The hyperfine ground state of a trapped electron with 40 nuclei

A spin 1/2, S₁, has H = Σ A S₁·I (model values, MHz) with 6 × ²³Na (I = 3/2, A = 50), 6 × ³⁹K (I = 3/2, A = 20), 8 × ³⁵Cl (I = 3/2, A = 10), 8 × ³⁵Cl (I = 3/2, A = 6) and 12 × ³⁵Cl (I = 3/2, A = 4). Bound the lowest energy E₀.

Bounds are rounded outwards (lower ones down, upper ones up), term by term in the sums for δ. Errors come from the printed bounds.

E₀ is at least the sum of the minima of H's parts, and for spins a ≤ b a dot product lies between −a(b+1) and ab. Nucleus by nucleus, E₀ ≥ −6×50×(1/2)×(3/2 + 1) − 6×20×(1/2)×(3/2 + 1) − 8×10×(1/2)×(3/2 + 1) − 8×6×(1/2)×(3/2 + 1) − 12×4×(1/2)×(3/2 + 1) = −745.

Call the groups' total spins S₂ to S₆. A star of bonds has no sign problem, so by Perron–Frobenius the ground state has each at its largest size, K = 6×3/2 = 9 for S₂, 6×3/2 = 9 for S₃, 8×3/2 = 12 for S₄, 8×3/2 = 12 for S₅ and 12×3/2 = 18 for S₆. Lieb–Mattis gives its total spin, S = |9 + 9 + 12 + 12 + 18 − 1/2| = 119/2. The collinear state gives E₀ ≤ −(1/2)×(50×9 + 20×9 + 10×12 + 6×12 + 4×18) = −447, and group by group E₀ ≥ −50×(1/2)×(9 + 1) − 20×(1/2)×(9 + 1) − 10×(1/2)×(12 + 1) − 6×(1/2)×(12 + 1) − 4×(1/2)×(18 + 1) = −492.

Slice the couplings into nested layers, each with one coupling to a sum of spins S(…):
  30 S₁·S₂ ≥ −30×(1/2)×(9 + 1) = −150
  10 S₁·S(2,3) ≥ −10×(1/2)×(18 + 1) = −95
  4 S₁·S(2,3,4) ≥ −4×(1/2)×(30 + 1) = −62
  2 S₁·S(2,3,4,5) ≥ −2×(1/2)×(42 + 1) = −43
  4 S₁·S(2…6) ≥ −4×(1/2)×(60 + 1) = −122
So E₀ ≥ −472.

For spin 1/2 and A > 0 the ground state has every group up and the central spin down, mixed with single flip-flops. Its energy is −ΣAK/2 − δ, where the secular equation reads δ = Σ A²K/(2ΣAK + 2δ − A). Here 2ΣAK = 1788 and A²K = 50²×9 = 22500, 20²×9 = 3600, 10²×12 = 1200, 6²×12 = 432, 4²×18 = 288. The right side falls with δ, so upper and lower bounds alternate, starting from half the largest A:
  δ ≤ 25 gives δ ≥ 22500/1788 + 3600/1818 + 1200/1828 + 432/1832 + 288/1834 ≥ 12.58 + 1.98 + 0.65 + 0.23 + 0.15 = 15.59
  δ ≥ 15.59 gives δ ≤ 22500/1769.18 + 3600/1799.18 + 1200/1809.18 + 432/1813.18 + 288/1815.18 ≤ 12.72 + 2.01 + 0.67 + 0.24 + 0.16 = 15.8
  δ ≤ 15.8 gives δ ≥ 22500/1769.6 + 3600/1799.6 + 1200/1809.6 + 432/1813.6 + 288/1815.6 ≥ 12.714 + 2 + 0.663 + 0.238 + 0.158 = 15.773
  δ ≥ 15.773 gives δ ≤ 22500/1769.546 + 3600/1799.546 + 1200/1809.546 + 432/1813.546 + 288/1815.546 ≤ 12.716 + 2.001 + 0.664 + 0.239 + 0.159 = 15.779
So E₀ ≥ −(1788/4 + 15.779) = −462.779, and E₀ ≤ −462.773.

From above, couple spins of sizes a and b to c (a ⊗ b → c), step by step. In a coupled state Sᵢ acts as gᵢS(X) (projection theorem), with g = 1 at first. Joining X to Y adds the energy G times the product S(X)·S(Y), where G = Σ A gᵢgⱼ over the bonds between them:
  Align S(2,3) to 18: g = 1/2.
  Align S(4,5,6) to 42: g = 2/7 for spin 12 and 3/7 for spin 18.
  S₁ with S(2,3), 1/2 ⊗ 18 → 35/2: product (323.75 − 0.75 − 342)/2 = −9.5, G = 50×(1/2) + 20×(1/2) = 35, energy −332.5; g scales by (0.75 − 9.5)/323.75 = −1/37 and 38/37.
  S(1,2,3) with S(4,5,6), 35/2 ⊗ 42 → 119/2: product (3599.75 − 323.75 − 1806)/2 = 735, G = 10×(−1/37)×(2/7) + 6×(−1/37)×(2/7) + 4×(−1/37)×(3/7) = −44/259, energy −4620/37.
So E₀ ≤ −332.5 − 4620/37 = −33845/74, with S = 119/2.

Diagonalizing 6 states certifies −462.7756 ≤ E₀ ≤ −462.7755 MHz. Measured from the upper end, and relative to the 15.7755 that it gains below the collinear state, the errors are 1789% for nuclei, 185% for groups, 58% for layers, 0.022% for δ's lower bound on E₀ and 34% for the coupled state. At total Sᶻ = 119/2, ⟨Sᶻ⟩ ≈ −0.483 for S₁, 8.986 for S₂, 8.998 for S₃, 11.999 for S₄, 12.000 for S₅ and 18.000 for S₆.